Rabi model with a Stark term: lowest level of a sector

A doublet (σz = ±1, σ₊ = σ₋† = |↑⟩⟨↓|) couples to an untruncated oscillator a. In units of a's quantum,
H = a†a + 1.5σz − 0.5σz a†a + 0.8(a + a†)(σ₊ + σ₋).
Enclose the lowest energy E among the states that H connects to |0,↓⟩ (no quanta).

Bounds are rounded outwards (lower ones down, upper ones up). Gaps, misses and percentage errors come from the printed numbers.

aσ₊ annihilates |0,↓⟩, and a†σ₊ and a†σ₋ alternately generate |0,↓⟩, |1,↑⟩, |2,↓⟩, |3,↑⟩, |4,↓⟩, …. In this chain d(n) = ⟨n|H|n⟩ and β(n) = ⟨n−1|H|n⟩², counting sites from 0.
|2j,↓⟩: d(2j) = 2j − 1.5 + 0.5(2j) = 3j − 1.5, β(2j) = 0.64(2j).
|2j+1,↑⟩: d(2j+1) = (2j+1) + 1.5 − 0.5(2j+1) = j + 2, β(2j+1) = 0.64(2j+1).
Thus d = −1.5, 2, 1.5, 3, 4.5, 4, 7.5, 5, … and β = 0, 0.64, 1.28, 1.92, 2.56, 3.2, 3.84, 4.48, ….

For any weight q > 0, a link can lower the energy by at most qψ(n)² + (β/q)ψ(n−1)², by a completed square. So H ≥ diag R, with R(n) = d(n) − q(n) − β(n+1)/q(n+1) and q(0) = 0. The weights q(2j) = 0.5(2j) and q(2j+1) = 0.5(2j+1) give
R(2j) = 3j − 1.5 − 0.5(2j) − 1.28 = 2j − 2.78,
R(2j+1) = j + 2 − 0.5(2j+1) − 1.28 = 0.22.
So R = −2.78, 0.22, −0.78, 0.22, 1.22, … and E ≥ R(0) = −2.78.

Now keep sites 0 to 4 exact. For the tail, q(2j) = 2j and q(2j+1) = 0.4(2j+1) give
R(2j) = 3j − 1.5 − 2j − 1.6 = j − 3.1,
R(2j+1) = j + 2 − 0.4(2j+1) − 0.64 = 0.2j + 0.96.
Beyond site 4, R(n) ≥ R(6) = −0.1 ≥ x = −1.6983, so there the pivots of H − x, eliminated inwards by p(n) = d(n) − x − β(n+1)/p(n+1), are at least q(n). From q(5) = 2, rounding down:
p(4): 6.1983 − 3.2/2 → 4.5983
p(3): 4.6983 − 2.56/4.5983 → 4.1415
p(2): 3.1983 − 1.92/4.1415 → 2.7346
p(1): 3.6983 − 1.28/2.7346 → 3.2302
p(0): 0.1983 − 0.64/3.2302 → 0.0001
All are positive, so E ≥ −1.6983. The state ψ = (100, −25, 10, −3, 1) has Σψ² = 10735 and Σdψ² = −15000 + 1250 + 150 + 27 + 4.5 = −13568.5, and the links subtract 2(2500√0.64 + 250√1.28 + 30√1.92 + 3√2.56) ≥ 4658.4, so ⟨H⟩ ≤ (−13568.5 − 4658.4)/10735 ≤ −1.6978.

The coupling lowers the level by S = d(0) − E ≈ 0.198. Each row is a separate certificate, whose pivots keep more digits than the worked ones.
last site kept | lower (pivots) | upper (chain cut there) | gap/S | time
1 | −2.10 (tail) | −1.67 | 2.2 | 3 ms
2 | −1.719 | −1.694 | 0.13 | 4 ms
3 | −1.69824 | −1.69761 | 0.0032 | 3 ms
4 | −1.69814 | −1.69798 | 8.1e-4 | 3 ms
6 | −1.69803474 | −1.69803386 | 4.4e-6 | 3 ms
7 | −1.698034226 | −1.698034188 | 1.9e-7 | 4 ms
(tail): set by the least R further out.

The bound −2.78 misses by 546% of S, of which 18% is ⟨R⟩ − R(0) and 82% the dropped squares. Uncertified, ⟨a†a⟩ ≈ 0.0800 and ⟨σz⟩ ≈ −0.884.

Second-order perturbation theory about site 0 gives −1.5 − 0.64/3.5 ≈ −1.68286, which is too high by 7.7% of S. Fourth order adds (0.64/3.5²)(0.64/3.5 − 1.28/3) ≈ −0.01274, and the sum, −1.69560, is too high by 1.2% of S. Without the odd links (rotating-wave approximation) the lowest level is the unpaired |0,↓⟩, at −1.5, which is too high by 100% of S.

With the couplings scaled by λ, new round weights, and the miss and S taken from each row's upper bound:
λ | bound from the least R | E | its miss/S
0.25 | −1.5800 | [−1.5115, −1.5114] | 602%
0.5 | −1.8200 | [−1.5466, −1.5465] | 588%
1.5 | −4.380 | [−2.013, −2.012] | 463%
2 | −6.62 | [−2.72, −2.71] | 323%
3 | −13.02 | [−5.91, −5.90] | 162%